Smearing bounds for a quantum plasma of two species

Point charges Z fill space on a rigid background of charge density −3/(4πr_s³), with Coulomb forces, in Hartree units. We bound the ground-state energy per particle, ε, at r_s = 0.05, 0.15, 1.5 and 5.

Species | Fixed share | Z | Mass | Statistics
A | 0.2 | 2 | 1 | Fermi, four flavours
B | 0.8 | 5 | 4 | Fermi, one flavour

Bounds are rounded outwards (lower ones down, upper ones up) unless marked ≈, and each species' trial energy is rounded up. Gaps come from the printed numbers.

Following Lieb and Narnhofer, smear each charge over a radius R, with a share Q(y) of it within yR. By Newton's theorem that lowers the repulsion, and with the self-energies Z²α/R added the electrostatic energy is positive. Here α = (1 + ∫₀¹Q²/y² dy)/2. The background costs ZβR²/(2r_s³) more, with β = ∫₀¹y² dQ. The best R = r_s∛(Zα/β) bounds the potential energy by −cZ^(5/3)/r_s, where c = (3/2)∛(α²β).

(a) The density ∝ y²(1 + 4y) has Q = (3/13)y⁵ + (10/13)y⁶, so Q²/y² = (9/169)y⁸ + (60/169)y⁹ + (100/169)y¹⁰. Then 2α = 1 + 1/169 + 6/169 + 100/1859 = 2036/1859, and β = 15/91 + 15/26 = 135/182. So ∛(α/β) = 0.9038 and c ≤ 0.9089.

(b) The density ∝ y³(1 + 2y²)(1 − y⁵) has Q = (286/295)y⁶ + (429/295)y⁸ − (156/295)y¹¹ − (264/295)y¹³, so Q²/y² = (81796/87025)y¹⁰ + (245388/87025)y¹² + (184041/87025)y¹⁴ − (89232/87025)y¹⁵ − (284856/87025)y¹⁷ − (226512/87025)y¹⁹ + (24336/87025)y²⁰ + (82368/87025)y²² + (69696/87025)y²⁴. Then 2α = 1 + 7436/87025 + 18876/87025 + 61347/435125 − 5577/87025 − 47476/261075 − 56628/435125 + 8112/609175 + 82368/2001575 + 69696/2175625 = 1212407053/1050826875, and β = 429/590 + 1716/1475 − 132/295 − 1144/1475 = 1969/2950. So ∛(α/β) = 0.9526 and c ≤ 0.9085.

(c) The density ∝ y³(1 − y⁶) has Q = 2y⁶ − y¹², so Q²/y² = 4y¹⁰ − 4y¹⁶ + y²². Then 2α = 1 + 4/11 − 4/17 + 1/23 = 5040/4301, and β = 3/2 − 6/7 = 9/14. So ∛(α/β) = 0.9696 and c ≤ 0.9065.

The uniform ball has α = β = 3/5 and c = 9/10, the best of these. Here ⟨Z^(5/3)⟩ = 0.2 × 3.17480 + 0.8 × 14.6201 = 12.3310, which one radius for all would raise to ∛(⟨Z²⟩²⟨Z⟩) = ∛(20.8² × 4.4) = 12.3935. Ideal Fermi seas bound the kinetic energy by (0.2 × 0.0886559 + 0.8 × 0.140732)/r_s² ≈ 0.130317/r_s². From above, fermions take the best of a Fermi sea, a polarized one and a polarized determinant of Gaussians on a bcc lattice. The species are either mixed but independent, or apart in neutral domains, and the table has each one's energy per particle.

r_s | 0.05 | 0.15 | 1.5 | 5
ε ≥, uniform balls of one radius | −171.0 | −68.57 | −7.379 | −2.226
ε ≥, (a) | −172.1 | −68.93 | −7.414 | −2.237
ε ≥, (b) | −172.0 | −68.90 | −7.411 | −2.236
ε ≥, (c) | −171.5 | −68.73 | −7.395 | −2.231
ε ≥, uniform balls with R ∝ ∛Z | −169.9 | −68.20 | −7.341 | −2.215
A mixed | 25.1 (sea) | 0.48 (sea) | −0.506 (crystal) | −0.198 (crystal)
B mixed | −111.5 (crystal) | −57.03 (crystal) | −7.588 (crystal) | −2.394 (crystal)
ε ≤, mixed | −84.1 | −45.52 | −6.171 | −1.954
A apart | 152.4 (sea) | 11.80 (sea) | −0.738 (crystal) | −0.379 (crystal)
B apart | −112.6 (crystal) | −58.46 (crystal) | −7.819 (crystal) | −2.469 (crystal)
ε ≤, apart | −59.6 | −44.40 | −6.402 | −2.051
best gap/(0.9⟨Z^(5/3)⟩/r_s) | 39% | 31% | 13% | 7.4%